The monomer–dimer gas on a two-dimensional net with coordination 2, 5 and 6

The infinite net has sites A to E in each cell (r₁,r₂). The bonds are A–A(0,1), A–B, A–D, A–D(0,−1), B–C(−1,0), C–C(0,1), C–E, C–E(0,−1), D–D(0,1), D–E, D–E(0,−1), E–E(0,1) and their translates, where a bare letter means cell 0. Dimers cover bonds, no two sharing a site, with activity z = 1. Bound the pressure p = lim (ln Z)/N per site.

Bounds are rounded outwards (lower ones down, upper ones up). Gaps and percentages come from the printed numbers.

By Heilmann–Lieb the matching polynomial's roots are real, with squares x ≤ 4(6 − 1) = 20. So p is the mean of g(x) = ½ ln(1 + x), whose derivatives alternate in sign. By Godsil, ⟨xᵏ⟩ counts closed walks of length 2k on the tree of self-avoiding paths.

From A or C, the paths of 1, 2, … steps number 5, 19, 76, 306, 1158, and the closed walks of 2, 4, … steps 5, 5² + 2×4 + 1 + 2×5 = 44, 5³ + 2×5×19 + 2×4² + 1² + 2×5² + 76 = 474, then 5690 and 73004.
From B, the paths of 1, 2, … steps number 2, 8, 36, 144, 576, and the closed walks of 2, 4, … steps 2, 2² + 2×4 = 12, 2³ + 2×2×8 + 2×4² + 36 = 108, then 1172 and 14116.
From D or E, the paths of 1, 2, … steps number 6, 28, 108, 386, 1358, and the closed walks of 2, 4, … steps 6, 6² + 2×4 + 4×5 = 64, 6³ + 2×6×28 + 2×4² + 4×5² + 108 = 792, then 10474 and 143780.
With six rings of 3 bonds per cell, the mean first departs from that on the tree of all non-reversing paths at k = 3: 2676/5 − 6×6/5 = 528.

For k = 0, 1, …, the moments mₖ = ⟨xᵏ⟩ begin 1, 24/5, 228/5, 528, 6700, 447684/5, 6181044/5, 87239232/5. The means of (20 − x)xᵏ begin 76/5, 252/5, 384, 3860, 222316/5, 2772636/5.

A Gauss, Radau or Lobatto rule replaces the spectrum by a few weighted nodes with the same moments up to order K, fixing none, one or both ends of x's range as nodes. The others are the roots of a polynomial that is orthogonal under the weight which vanishes at those ends. The rule integrates a Hermite interpolant of g, whose remainder has one sign, so rules with a node at 0 give lower bounds and the others upper bounds.
K = 1: Lobatto gives (19/25) g(0) + (6/25) g(20), so p ≥ 0.365.
   Gauss gives g(24/5), so p ≤ 0.879.
K = 2: Radau gives (47/95) g(0) + (48/95) g(19/2), so p ≥ 0.594.
   Radau gives 0.9110 g(63/19) + (141/1585) g(20) ≈ 0.6661 + 0.1354, so p ≤ 0.802.
K = 3: Lobatto gives 0.4292 g(0) + 0.5343 g(160/21) + (237/6500) g(20) ≈ 0 + 0.5754 + 0.0555, so p ≥ 0.630.
   Gauss, from the roots of 47x² − 644x + 948, gives 0.6982 g(1.677) + 0.3018 g(12.02) ≈ 0.3438 + 0.3873, so p ≤ 0.732.
K = 4: Radau, from the roots of 237x² − 4210x + 13925, gives 0.3249 g(0) + 0.47085 g(4.3950) + 0.20426 g(13.369) ≈ 0 + 0.39680 + 0.27218, so p ≥ 0.668.
   Radau, from the roots of 5151x² − 61435x + 73575, gives 0.6414 g(1.351) + 0.3436 g(10.58) + 0.01499 g(20) ≈ 0.274 + 0.421 + 0.023, so p ≤ 0.718.
K = 5: Lobatto, from the roots of 73575x² − 1185477x + 3397295, gives 0.2965 g(0) + 0.4573 g(3.729) + 0.24019 g(12.384) + 0.006015 g(20) ≈ 0 + 0.35526 + 0.31153 + 0.00916, so p ≥ 0.675.
   Gauss, from the roots of 67863x³ − 1477401x² + 7712947x − 5484324, gives 0.5204 g(0.8414) + 0.3293 g(6.796) + 0.1503 g(14.13) ≈ 0.1589 + 0.3381 + 0.2042, so p ≤ 0.702.

Gaps are relative to the last row's midpoint, p ≈ 0.691, and some odd K are skipped.
K | p ≥ | p ≤ | gap/p
6 | 0.685 | 0.699 | 2.0%
7 | 0.6869 | 0.6939 | 1.0%
8 | 0.6893 | 0.6931 | 0.55%
10 | 0.6904 | 0.6917 | 0.19%
12 | 0.69081 | 0.69117 | 0.052%
These rules and 12 exact moments took 1 s. The Mayer series begins 12/5 − 57/5 + 88 − 1675/2 ≈ −758.5, with growing terms. At K = 8, knowing only x ≤ 40 gives p ≤ 0.6935, and having no ceiling p ≤ 0.6939, which multiply the gap by 1.1 and 1.2.

The covered share of the sites is ρ = ⟨zx/(1 + zx)⟩. Its derivatives in x alternate too, and the rules without the top node are Padé approximants. These are the first few.
ρ ≤ 24z/(5 + 24z) ≤ 0.8276
ρ ≥ 48z/(10 + 95z) ≥ 0.4571
ρ ≤ (1128z + 4740z²)/(235 + 3220z + 4740z²) ≤ 0.7161
ρ ≥ (5688z + 47004z²)/(1185 + 21050z + 69625z²) ≥ 0.5736
ρ ≤ (1628712z + 19984860z² + 27421620z³)/(339315 + 7387005z + 38564735z² + 27421620z³) ≤ 0.6653
K = 12 gives 0.6327 ≤ ρ ≤ 0.6351. The Bethe approximation, which ignores rings, gives p ≈ 0.6930, and that lies 0.26% of p above the upper bound.